Bose–Hubbard model on the chain of linked triangles at filling 1

Each site of the infinite chain of linked triangles (each triangle has a base AA and a tip B, and a link joins each base to the next) holds any number of bosons, n = b†b. An A site (2/3 of all) has 1 tip bond, 1 base bond and 1 link bond, and a B site has 2 tip bonds.
H = −Σ_tip K_ij − 2 Σ_base K_ij − 0.1 Σ_link K_ij + Σ u_i, with K_ij = b_i†b_j + h.c. and u = 10n(n − 1), to which B sites add −8n.
Bound e, the lowest energy per site at mean density ⟨n⟩ = 1.

Bounds and percentage ranges are rounded outwards (lower ends down, upper ends up), and the tail's coefficients down. Gaps and other percentages come from the printed numbers.

Anderson's bound writes H as a sum of overlapping cluster Hamiltonians h, each at least its lowest level. A chemical potential handles the density: replacing u by v = u − 1.4n shifts e by −1.4. Each h conserves N = Σ n, so small N can be diagonalized (levels at or near the minimum are rounded down, to certified floors). For the tail of large N, h is bounded by a sum of one-site floors, since ±K_ij ≤ n_i + n_j.
A tip bond, from A to B, has h = −K₁₂ + (10/31)v₁ + ½v₂. On |0, 2⟩, |1, 1⟩, |2, 0⟩ it is [0.6, −√2, 0; −√2, −1597/310, −√2; 0, −√2, 172/31]. For N = 0…2 the lowest levels are 0, −4.92361, −5.650197. For whole n the floor is (100/31)n² − (145/31)n ≥ 5n − 200/31 on A and 5n² − 10.7n ≥ 5n − 11.4 on B, so h ≥ 5N − 17.852, which is at least −2.852 from N = 3 on.
A base bond has h = −2K₁₂ + (20/31)(v₁ + v₂). On |1, 1⟩, |2, 0⟩ (symmetrized) it is [−56/31, −4; −4, 344/31]. For N = 0…2 the lowest levels are 0, −2.90323, −2.945841. For whole n the floor is (200/31)n² − (290/31)n ≥ 10n − 400/31 on each end, so h ≥ 10N − 800/31, which is at least 4.193548 from N = 3 on.
A link bond has 0.05 times the h of a base bond.
So e ≥ 1.4 + 2/3 × (−5.650197) + 1/3 × (−2.945841) + 1/3 × (−0.147293) ≥ −3.39785.

Trial states bound e from above. The best Gutzwiller product of one-site states that was found has n = 1. On-site energy −2.666667 and hopping 0 give e ≤ −2.66666. Products of clusters of 2 and 1 sites, holding all the base bonds, give −2.92344. A pair gas starts from n = 1 everywhere, with energy −2.66667. Exciting a bond to the normalized first-order correction to its two sites costs Δ = 420/29, 20 and 20, with matrix element τ = 1.8570, 4 and 0.2 on tip, base and link bonds. Let ψ be the square root of a distribution that excites disjoint bonds with weight y² each, y = 0.12, 0.19 and 0.0091. As ψ ≥ 0 and no off-diagonal element of H is positive, other hops can be dropped, and a bond that is excited with probability w adds at most w(Δ − 2τ/y). The monomer–dimer recursion gives w ≥ 0.013521, 0.033894 and 0.000075136. With 2/3, 1/3 and 1/3 bonds per site that adds at most −0.39878, so e ≤ −3.06545. Matrix-product states of bond dimension 2, 4, 8 and 12 give −2.92337, −3.15059, −3.15067 and −3.15068.

In the table, a cluster's bonds first have equal weights within a class, each with its share of its ends. Then each u, n and bond gets its own weight. The chemical potential is optimized for every entry. Sectors up to the listed N (lower for a row's smaller clusters) are certified one by one, on symmetric states, which hold the lowest level by Perron–Frobenius. A star is all the bonds at one site. A double star is a bond and every bond that touches it. A star's rim is the bonds among its tips. 'With all neighbours' adds every adjacent site, and all bonds among them. A ball of radius 2 has the sites within two steps of one, and their bonds. An asterisk means that the tail's floor is reached, so a higher N could do better. Reweighting the balls of radius 2 stalled, so that entry repeats the equal weights' bound. Gaps from the reweighted bounds to −3.15068 are relative to T = 0.993, the size of the hopping energy in the matrix-product state.
clusters | sites | N ≤ | states in the largest sector | e ≥ (equal) | e ≥ (reweighted) | gap | seconds
bonds | 2, 2, 2 | 24 | 25 | −3.39759 | −3.36501 | 22% | 0.5
triangles + link bonds | 3, 2 | 6 | 16 | −3.18006 | −3.17956 | 2.9% | 0.1
stars | 4, 3 | 16 | 969 | −3.21427 | −3.15604 | 0.54% | 3
stars with their rims | 4, 3 | 16 | 969 | −3.15954 | −3.15254 | 0.19% | 4
triangles with all neighbours | 5 | 19 | 4455 | −3.15723 | −3.15271* | 0.20% | 5
double stars | 4, 5, 6 | 23 | 49140 | −3.17132 | −3.15306* | 0.24% | 66
bonds with all neighbours | 4, 5, 6 | 23 | 49140 | −3.15617 | −3.15296* | 0.23% | 51
balls of radius 2 | 7, 5 | 19 | 177100 | −3.15579 | −3.15579 | 0.51% | 750

Once averaged over the lattice's symmetries, a state has the same ⟨n⟩, ⟨u⟩ and ⟨K⟩ throughout each class, and reweighting exploits that. The optimum of the equally weighted stars with their rims has these uncertified averages (leaving out a cluster whose bonds' best weights are nearly 0, where any missing share lies):
part | averages | its best share of the class's u or K
α: 1 A site of degree 3 | ⟨n⟩ = 0.98, ⟨u⟩ = 0.48 | 0.53
β: 1 B site of degree 2 | ⟨n⟩ = 1.03, ⟨u⟩ = −7.43 | 0.99
γ: 1 A site of degree 2 | ⟨n⟩ = 0.98, ⟨u⟩ = 0.49 | 0.46
δ: 1 A site of degree 1 | ⟨n⟩ = 1.00, ⟨u⟩ = 0.04 | <0.01
1 tip bond α–β | ⟨K⟩ = 0.65 | 0.53
1 base bond α–γ | ⟨K⟩ = 0.83 | 1.00
1 link bond α–δ | ⟨K⟩ = 0.18 | 1.00
1 tip bond β–γ | ⟨K⟩ = 0.67 | 0.46
After reweighting, ⟨u⟩ = 0.01 to 0.48 on A sites, ⟨u⟩ = −7.43 on B sites, ⟨K⟩ = 0.66 on tip bonds, ⟨K⟩ = 0.83 on base bonds and ⟨K⟩ = 0.09 on link bonds. Leaving the weights of n, of u or of the bonds unoptimized gives −3.15579, −3.15816 or −3.15415. With all weights free, also making equivalent sites agree on every P(n) up to n = 4 gives −3.15159. Thus −3.15159 ≤ e ≤ −3.15068, and the Gutzwiller bound is too high by 48% to 49% of T.

With the hopping scaled by s, using reweighted stars with their rims:
s | e ≥ | Gutzwiller e ≤ | its largest |⟨b⟩|
1/4 | −2.69460 | −2.66666 | 0
1/2 | −2.78261 | −2.66666 | 0
3/4 | −2.93506 | −2.66666 | 0
5/4 | −3.43160 | −2.70837 | 0.43
3/2 | −3.76576 | −2.89557 | 0.60
2 | −4.56792 | −3.52928 | 0.75
As e is concave in s, the true hopping energy at s = 1 is at least (−3.4316 + 3.15068)/0.25 = −1.12368 and at most (−3.15068 + 2.93506)/0.25 = −0.86248.